A biaxial molecular magnet of spin 5 in a field along its medium axis: bounds from sums of squares

A giant spin has the anisotropy D S_z² + E′(S_x² − S_y²), with D = 1 and E′ = 0.1, so that y is its easy axis and z its hard one. The Zeeman field is (2.5, 0, 0). On the 11 states of S = 5, with [S_x, S_y] = iS_z,
H = 0.1 S_x² − 0.1 S_y² + S_z² − 2.5 S_x.
Bound the lowest eigenvalue E.

Bounds are rounded outwards (lower ones down, upper ones up). Gaps and percentages come from the printed numbers, unless stated otherwise.

A coherent state along the unit vector n has ⟨S_x²⟩ = 22.5 n_x² + 2.5, so ⟨H⟩ = 2.25 n_x² − 2.25 n_y² + 22.5 n_z² − 12.5 n_x + 2.5. At n = (1, 0, 0), E ≤ −7.75. At the unrounded minimum the curvatures of ⟨H⟩/S are 0.7000 and 10.60, so harmonic fluctuations would lower its −7.750 by (√10.60 − √0.7000)²/4, to −9.213 (uncertified). With m the projection on the unrounded best n, the states m = 4 and 3 lie 5.65 and 10.6 above m = 5, and |⟨5|H|3⟩| ≈ 3.69. Mixing m ≥ 3 gives E ≤ −8.907, m ≥ 1 gives E ≤ −9.186 and m ≥ −3 gives E ≤ −9.246.

Berezin–Lieb. H is an integral over coherent-state projectors, which resolve the identity, of a function found by S_x → 6 n_x and S_x² → 6·6.5 n_x² − 3. So E is at least that function's minimum on the sphere. The function is 3.9 n_x² − 3.9 n_y² + 39 n_z² − 15 n_x − 3. Adding 3.9 (n² − 1) and completing squares, E ≥ −3 − 3.9 − 7.5²/7.8 ≥ −14.12.

Real squares. Adding 0.13 times the Casimir S_x² + S_y² + S_z² = 30 gives H + 3.9 = 0.23 S_x² + 0.03 S_y² + 1.13 S_z² − 2.5 S_x. Completing each square, E ≥ −3.9 − 1.25²/0.23 ≥ −10.70. Equality would need the sharp values S_x ≈ 5.43, S_y = 0 and S_z = 0, against ΔS_y ΔS_z ≥ |⟨S_x⟩|/2 ≈ 2.715.

Complex squares are positive too, and bring in the commutators:
A = 0.26 S_x − 1.12, A†A = 0.0676 S_x² − 0.5824 S_x + 1.2544,
B = 1.16 S_z − 0.26 iS_y, B†B = 0.0676 S_y² + 1.3456 S_z² − 0.3016 S_x.
With 0.16 times the Casimir,
H + 4.8 = 0.26 S_x² + 0.06 S_y² + 1.16 S_z² − 2.5 S_x = A†A/0.26 + B†B/1.16 + r S_y² − 1.12²/0.26,
where r = 0.06 − 0.26²/1.16 ≈ 0.0017 > 0. So E ≥ −4.8 − 1.12²/0.26 ≥ −9.63.

Diagonalization gives E ≤ −9.24657, which is about 1.50 below the best coherent state's −7.750. Gaps are shares of that 1.50. The ground state's unrounded moments give ⟨A†A/0.26⟩ ≈ 0.26, ⟨B†B/1.16⟩ ≈ 0.11 and ⟨r S_y²⟩ ≈ 0.012. The harmonic estimate is too high by 2.2%. The best sums of squares of polynomials of degree d in the spin give these bounds, beside the (uncertified) moments of their dual solutions. Each row has its own certificate, which isn't printed, so d = 1 can beat the rounded squares above.
d | operators | E ≥ | gap | ⟨S_x²⟩ | ⟨S_y²⟩ | ⟨S_z²⟩ | ⟨S_x⟩ | time
1 | 4 | −9.60424 | 24% | 19.42 | 10.10 | 0.48 | 4.41 | 30 ms
2 | 9 | −9.24716 | 0.039% | 22.13 | 7.10 | 0.77 | 4.61 | 70 ms
3 | 16 | −9.24658 | 0.00067% | 22.14 | 7.09 | 0.77 | 4.61 | 0.2 s
exact | – | −9.24658 | – | 22.14 | 7.09 | 0.77 | 4.61 | –

For other spins, with the linear terms multiplied by S/5, the energy, that scale and each method's gap are below. The row S = 5 uses the figures above, and the others unrounded ones.
S | E ≤ | scale | Berezin–Lieb | real squares | d = 1 | d = 2
5/2 | −2.04 | 0.672 | 419% | 116% | 42% | 0.23%
5 | −9.24 | 1.50 | 325% | 97% | 24% | 0.039%
10 | −38.71 | 3.22 | 284% | 85% | 13% | 0.013%
20 | −157.74 | 6.75 | 261% | 77% | 7.5% | ≤0.01%